Boundary terms in a cluster bound for the attractive Hubbard model on a chain with four-rings, pentagons and four sites per cell at n = 7/4

Spin-½ electrons move on an infinite one-dimensional lattice with sites A, B, C and D in each cell. Each cell's bonds, with the far end's cell offset in brackets, are of four types:
  α: A–C, A–D
  β: B–C, B–D
  γ: A–A(1)
  δ: B–C(1), D–B(1)
Coordination numbers are 4 for A and B, and 3 for C and D.

  H = −Σ_bonds t T_ij + Σ_sites U d_i,

with T_ij = Σ_σ (c†_iσ c_jσ + h.c.), n_i = n_i↑ + n_i↓ and d_i = n_i↑ n_i↓. Here t = 1 and U = −2. There are n = 7/4 electrons per site, or 7 per cell, and e is the ground-state energy per site.

Take the cluster A0 B0 C0 D0 A1 B1, with sites numbered 1 to 6 in that order. Sites are named by position, so B1 is site B of cell 1. Which equalities between the means of equivalent operators raise its lower bound on e most, starting from equal weights?

Bounds are rounded outwards (lower ones down, upper ones up). Gaps and percentages come from the printed numbers.

Averaging a ground state over the lattice's symmetries keeps its energy and gives equivalent terms equal means. The equivalent sites are C ~ D. So if a cluster operator h has the same total coefficient, for each type of term, as one cell of H − μ Σ n_i, then 4e − 7μ = ⟨h⟩, which is at least the lowest level λ of h over all sectors of particle number and Sᶻ. Each bound has its own best μ, and a cluster's means refer to a mixture of the lowest states of h with the right density. The cluster has the bonds α 13 14, β 23 24, γ 15, δ 46. Equal weights give
  h = −(T_13 + T_14 + T_15 + T_23 + T_24) − 2 T_46 − (d_1 + d_2 + d_5 + d_6) − 2(d_3 + d_4) − μ[0.5(n_1 + n_2 + n_5 + n_6) + (n_3 + n_4)],
and e ≥ −2.5320 at μ ≈ 2.13. The largest sector has 400 states. Some of the means that should agree are (uncertified)
  d_1 0.703, d_5 0.926;
  d_2 0.838, d_6 0.641;
  d_3 0.942, d_4 0.666;
  T_13 0.293, T_14 0.743;
  T_23 0.206, T_24 0.531;
  n_1 1.638, n_5 1.921;
  n_2 1.820, n_6 1.547;
  n_3 1.940, n_4 1.597.

Upper bounds come from trial states. Uncorrelated sites, filled at random so as to minimize just the on-site terms, have energy −1.75. A BCS state (on-site pair amplitudes up to 0.16) gives e ≤ −2.2480. Matrix-product states of bond dimension 16, 40 and 100 give e ≤ −2.2438, −2.2548 and −2.2571. A gap is the distance from a lower bound to −2.2571, relative to the energy −1.75 + 2.2571 = 0.5071 gained over the uncorrelated sites.

If operators F and G are equivalent in the lattice, a multiple of F − G may be added to h, and the best one forces ⟨F⟩ = ⟨G⟩. We write Y_ij = Σ_σ (c†_iσ c_jσ + h.c.)(n_i,−σ − n_j,−σ)² and R_kij = c†_k↑ c†_k↓ (c_i↓ c_j↑ + c_j↓ c_i↑) + h.c. For the five types of operator whose means disagree most, among simple ones on up to three orbitals, imposing just the most violated relation gives
  n_1 T_25 − n_5 T_16, with mean 1.920: e ≥ −2.4268;
  n_6 T_25 − n_2 T_16, with mean 1.885: e ≥ −2.4266;
  n_1 T_56 − n_5 T_12, with mean 1.608: e ≥ −2.4645;
  n_2 T_56 − n_6 T_12, with mean 1.568: e ≥ −2.4694;
  n_1 n_2 n_3 − n_1 n_2 n_4, with mean 1.179: e ≥ −2.4838.
Each step below makes such trials and keeps the best, reoptimizing all coefficients. An arrow is a translation, and ~ another symmetry.
step | F | G | their sites | ⟨F⟩, ⟨G⟩ before | both after | lower bound | its rise as a share of the starting gap
1 | n_6 T_25 | n_2 T_16 | B1 B0 A1 ~ B0 A0 B1 | 0.413, −1.472 | −0.204 | −2.4266 | 38%
2 | n_3 T_24 | n_4 T_23 | C0 B0 D0 ~ D0 B0 C0 | 1.391, 0.297 | 0.945 | −2.3680 | 21%
3 | n_1 T_56 | n_5 T_12 | A0 A1 B1 ~ A1 A0 B0 | −0.207, −0.692 | −0.374 | −2.3622 | 2.1%
4 | n_1 n_2 n_3 | n_1 n_2 n_4 | A0 B0 C0 ~ A0 B0 D0 | 6.156, 5.271 | 5.362 | −2.3450 | 6.3%
5 | n_2 d_5 | n_6 d_1 | B0 A1 ~ B1 A0 | 1.569, 1.260 | 1.436 | −2.3386 | 2.3%
6 | n_1 n_5 n_6 | n_1 n_2 n_5 | A0 A1 B1 ~ A0 B0 A1 | 5.667, 5.444 | 5.713 | −2.3365 | 0.8%
7 | Y_23 | Y_24 | B0 C0 ~ B0 D0 | 0.421, 0.351 | 0.319 | −2.3304 | 2.2%
8 | Y_13 | Y_14 | A0 C0 ~ A0 D0 | 0.129, 0.073 | 0.068 | −2.3299 | 0.2%
9 | R_625 | R_216 | B1 B0 A1 ~ B0 A0 B1 | 0.104, 0.084 | 0.096 | −2.3294 | 0.2%

At step 4 the largest mismatch, 1.437 between n_1 n_2 n_5 and n_1 n_5 n_6, would have gained 0.0064, against 0.0172 for the one kept. Steps 1, 2, 3, 4, 5, 6, 7, 8 and 9 bring in operators that h did not contain. Rounded to three decimals, the final certificate, at μ = 1.317, adds to h
  0.181(n_6 T_25 − n_2 T_16) + 0.511(n_3 T_24 − n_4 T_23) + 0.178(n_1 T_56 − n_5 T_12) + 0.167(n_1 n_2 n_3 − n_1 n_2 n_4) + 0.285(n_2 d_5 − n_6 d_1) + 0.078(n_1 n_5 n_6 − n_1 n_2 n_5) + 0.603(Y_23 − Y_24) + 0.044(Y_13 − Y_14) + 0.192(R_625 − R_216).
With 0, 1, 2, … electrons the lowest levels are about 0.00, −3.66, −8.50, −10.88, −13.75, −15.49, −17.46, −18.09, −18.536, −18.47, −18.537, −18.537, −18.536. The proved minimum gives e ≥ [−18.5374 + 1.317 × 7]/4 = −2.3296. A separate certificate, not shown, has less rounded coefficients, and its own minimum over all particle numbers gives −2.3294.

Optimizing the weights of H's terms imposes 8 relations and gives −2.4401. Whole families, with S_i the spin at i, P_ij = c†_i↑ c†_i↓ c_j↓ c_j↑ + h.c., X_ij = Σ_σ (c†_iσ c_jσ + h.c.) n_i,−σ and S_ij = ½ c†_i σ c_j + h.c. (σ being the Pauli matrices), add to that:
family | more relations | lower bound | share of that gap closed
+ X_ij | 11 | −2.3291 | 61%
+ d_k T_ij | 11 | −2.3291 | 61%
+ n_k T_ij | 11 | −2.3292 | 61%
+ T_ij | 2 | −2.3301 | 60%
+ Y_ij | 4 | −2.3609 | 43%
+ R_kij | 11 | −2.3672 | 40%
+ S_k·S_ij | 11 | −2.3724 | 37%
+ S_i·S_j | 4 | −2.4397 | 0.2%
+ n_k S_i·S_j | 11 | −2.4397 | 0.2%
+ d_k S_i·S_j | 11 | −2.4398 | 0.2%
+ d_i d_j | 4 | −2.4398 | 0.2%
+ n_i d_j | 11 | −2.4398 | 0.2%
+ n_i n_j | 4 | −2.4398 | 0.2%
+ n_k n_i n_j | 3 | −2.4400 | 0.1%
+ the families on up to two orbitals together | 44 | −2.3290 | 61%
+ the families on up to three orbitals together | 113 | −2.3290 | 61%
The first eight families' largest mismatches at the optimized weights are X_65 0.469 against X_21 −0.470; d_6 T_25 0.497 against d_2 T_16 −0.500; n_6 T_25 1.071 against n_2 T_16 −1.076; T_25 0.573 against T_16 −0.575; Y_25 0.246 against Y_16 −0.251; R_516 0.144 against R_125 −0.142; S_1·S_56 0.088 against S_5·S_12 −0.087; S_1·S_3 −0.028 against S_1·S_4 −0.030.
The family P_ij, with four relations, gains next to nothing alone and has no row. The last row took 0.4 s from a warm start, and the nine chosen relations reach 99.8% of its gain over their starting point.

The gap 0.0719 of the best bound splits among the terms of H by the difference of their uncertified means:
term | coefficient per site | mean in the bound | in the best trial state | part of the gap
d_i on A | −0.5 | 0.9684 | 0.8098 | 0.0793
d_i on B | −0.5 | 0.6388 | 0.7154 | −0.0383
d_i on C and D | −1 | 0.7833 | 0.8119 | −0.0286
T_ij on α bonds | −0.5 | 0.1775 | 0.2971 | −0.0598
T_ij on β bonds | −0.5 | 0.6680 | 0.4756 | 0.0962
T_ij on γ bonds | −0.25 | −0.0617 | 0.2960 | −0.0894
T_ij on δ bonds | −0.5 | 0.6694 | 0.4446 | 0.1124
These approximate parts add up to 0.0718.

Result: −2.3290 ≤ e ≤ −2.2571, a gap of 14%. The lower bound comes from adding the families on up to two orbitals together, by a separate certificate that is not shown. The best mean-field energy found, −2.2480, is too high by 0.0091 to 0.0810.